Blume–Emery–Griffiths model on the fcc lattice of corners and face centres, with J₁, J₁′, K₁ and D

The infinite fcc lattice of corners and face centres consists of the integer points (x, y, z) with no odd coordinate (type A) or two (type B), with metric R² = x² + y² + z². Each site has a spin S = 0 or ±1, and H = Σ J SᵢSⱼ + Σ K Sᵢ²Sⱼ² + Σ D Sᵢ², counting each pair once, with couplings labelled by symmetry class.

class | R² | example | pairs per site
1 | 2 | (0,0,0) to (1,1,0), A–B | 3
1′ | 2 | (1,1,0) to (1,0,1), B–B | 3

Bound the ground-state energy per site, E₀, for (J₁, J₁′, K₁, D) = (2, 1, 2, 1), (−3, 3, −1, 8) and (3, 1, 1, 1).

With spatial averages Q = ⟨S²⟩, C = ⟨SᵢSⱼ⟩ and X = ⟨Sᵢ²Sⱼ²⟩, the energy per site is E = 3J₁C₁ + 3J₁′C₁′ + 3K₁X₁ + (1/4)DQ_A + (3/4)DQ_B. An inequality that holds in every state of a small cluster can be averaged over all the cluster's symmetry images. That makes it a linear constraint on these moments in any configuration, periodic or not. Below, a, b, c, … are the values on a cluster's sites, in order, and brackets give the classes of their pairs. Each step adds a constraint that the last optimum violates, and minimizes E again. The steps were picked from a wider search, with the final certificate known.

For (2, 1, 2, 1), E = (1/4)Q_A + (3/4)Q_B + 6C₁ + 3C₁′ + 6X₁. Term by term, E ≥ −9 at the moments (Q_A, Q_B, C₁, C₁′, X₁) = (0, 0, −1, −1, 0).
On the pair a (0,0,0), b (1,1,0) [types AB; in class 1], ab + a²b² ≥ 0 in all 3² states, so L₁ = C₁ + X₁ ≥ 0. It was −1 at the last optimum; now linear programming gives E ≥ −3 at (0, 0, −1, −1, 1).
On (1,1,0), (1,0,1) [types BB; in class 1′], a² + b² + 2ab ≥ 0 in all 3² states, so L₂ = Q_B + C₁′ ≥ 0. It was −1; now E ≥ −9/4 at (0, 1, −1, −1, 1).
On the equilateral triangle a (1,1,0), b (1,0,1), c (0,1,1) [types BBB; all pairs in class 1′], a² + b² + c² + 2ab + 2ac + 2bc ≥ 0 in all 3³ states, so L₃ = Q_B + 2C₁′ ≥ 0. It was −1; now E ≥ −3/4 at (0, 1, −1, −1/2, 1).
On the sites of L₃, ab + ac + bc ≥ −1 in all 3³ states, so L₄ = 1 + 3C₁′ ≥ 0. It was −1/2; now E ≥ −1/2 at (0, 2/3, −1, −1/3, 1).
The certificate is E + 1/2 = 6L₁ + (3/4)L₃ + (1/2)L₄ + (1/4)Q_A, in which no term is negative. From above, a search of periodic cells suggests S = −1 at (1,0,1); S = +1 at (1,1,0); otherwise S = 0, with periods (2,0,0), (0,2,0), (0,0,2) (4-site cell). Per cell SᵢSⱼ sums to 0 over 12 and −4 over 12 pairs, and the moments are (0, 2/3, 0, −1/3, 0), so E₀ = −1/2.
Relative to the ordering energy (a uniformly random configuration’s energy minus this one’s), 10/3 + 1/2 = 23/6, the gap went 222%, 65%, 46%, 6.5%, 0, and dropping one constraint reopens it to 157% (L₁), 6.5% (L₃) or 6.5% (L₄).

For (−3, 3, −1, 8), E = 2Q_A + 6Q_B − 9C₁ + 9C₁′ − 3X₁. With L₁ to L₄, E ≥ −12 at (0, 0, 1, 0, 1).
On the sites of L₁, a² − a²b² ≥ 0 in all 3² states, so L₅ = Q_A − X₁ ≥ 0. It was −1; now E ≥ −10 at (1, 0, 1, 0, 1).
On (0,0,0), (1,1,0), (1,0,1) [types ABB; ab, ac in class 1; bc in 1′], b² + c² − ab − ac + 2bc ≥ 0 in all 3³ states, so L₆ = Q_B − C₁ + C₁′ ≥ 0. It was −1; now E ≥ −4 at (1, 1, 1, 0, 1).
On the sites of L₆, 2a² + b² + c² − 2ab − 2ac + 2bc − a²b² − a²c² ≥ 0 in all 3³ states, so L₇ = Q_A + Q_B − 2C₁ + C₁′ − X₁ ≥ 0. It was −1; now E ≥ −2 at (1, 2/3, 1/3, −1/3, 2/3).
On the regular tetrahedron a (0,0,0), b (1,1,0), c (1,0,1), d (0,1,1) [types ABBB], add these lines, whose means follow the arrows:
  2a² → 2Q_A
  b² + c² + d² → 3Q_B
  −3(ab + ac + ad) → −9C₁
  2(bc + bd + cd) → 6C₁′
Over 3⁴ states the least sum is 0, so L₈ = 2Q_A + 3Q_B − 9C₁ + 6C₁′ ≥ 0. It was −1; now E ≥ −5/3 at (1, 4/9, 2/9, −2/9, 7/9).
On the sites of L₁, b² − a²b² ≥ 0 in all 3² states, so L₉ = Q_B − X₁ ≥ 0. It was −1/3; now E ≥ −1 at (2/3, 2/3, 4/27, −1/3, 2/3).
The certificate is E + 1 = L₄ + L₈ + 3L₉. Take S = +1 at (1,0,1); otherwise S = −1, with periods (2,0,0), (0,2,0), (0,0,2) (4-site cell). Per cell SᵢSⱼ sums to 4 over 12 and −4 over 12 pairs, and the moments are (1, 1, 1/3, −1/3, 1), so E₀ = −1.
Relative to the ordering energy, 4 + 1 = 5, the gap went 220%, 180%, 60%, 20%, 13%, 0, and dropping one constraint reopens it to 10% (L₄), 20% (L₈) or 13% (L₉).

For (3, 1, 1, 1), E = (1/4)Q_A + (3/4)Q_B + 9C₁ + 3C₁′ + 3X₁. With L₁ to L₉, E ≥ −6 at (1, 1, −1, −1/3, 1).
On the sites of L₆, 2a² + b² + c² + 2ab + 2ac + 2bc − a²b² − a²c² ≥ 0 in all 3³ states, so L₁₀ = Q_A + Q_B + 2C₁ + C₁′ − X₁ ≥ 0. It was −4/3; now E ≥ −10/3 at (1, 1, −5/9, −1/3, 5/9).
On the sites of L₁, −a² − b² + a²b² ≥ −1 in all 3² states, so L₁₁ = 1 − Q_A − Q_B + X₁ ≥ 0. It was −4/9; now E ≥ −49/20 at (1, 2/5, −2/5, −1/5, 2/5).
On the sites of L₆, b² + c² + ab + ac + 2bc ≥ 0 in all 3³ states, so L₁₂ = Q_B + C₁ + C₁′ ≥ 0. It was −1/5; now E ≥ −19/8 at (1, 1/2, −1/2, 0, 1/2).
On the sites of L₈, add:
  2a² → 2Q_A
  b² + c² + d² → 3Q_B
  3(ab + ac + ad) → 9C₁
  2(bc + bd + cd) → 6C₁′
Over 3⁴ states the least sum is 0, so L₁₃ = 2Q_A + 3Q_B + 9C₁ + 6C₁′ ≥ 0. It was −1; now E ≥ −9/4 at (1, 2/3, −2/3, 1/3, 2/3).
The certificate is E + 9/4 = (27/8)L₁ + (9/4)L₁₀ + (15/8)L₁₁ + (1/8)L₁₃ + (3/8)(1 − Q_A). Take S = −1 at (0,0,0); S = 0 at (1,0,1); otherwise S = +1, with periods (2,0,0), (0,2,0), (0,0,2) (4-site cell). Per cell SᵢSⱼ sums to −8 over 12 and 4 over 12 pairs, which matches the optimum, so E₀ = −9/4.
Relative to the ordering energy, 2 + 9/4 = 17/4, the gap went 88%, 25%, 4.7%, 2.9%, 0, and dropping one constraint reopens it to 71% (L₁), 18% (L₁₀), 9.8% (L₁₁) or 2.9% (L₁₃). For general couplings the multipliers are (12J₁ − 24J₁′ + 12K₁ + 3D)/8 on L₁, (12J₁ − 12J₁′ − 12K₁ − 3D)/4 on L₁₀, (12J₁ − 12K₁ − 9D)/8 on L₁₁, (8J₁′ + 4K₁ + D − 4J₁)/8 on L₁₃ and (4J₁ − 8J₁′ − 4K₁ + 3D)/8 on (1 − Q_A). Varying J₁′ alone, the proof holds for 7/8 ≤ J₁′ ≤ 11/8. Below 7/8 the structure is beaten by S = +1 on type A and S = −1 on type B, with moments (1, 1, −1, 1, 1).

The searches whose results were kept took 0.5 s.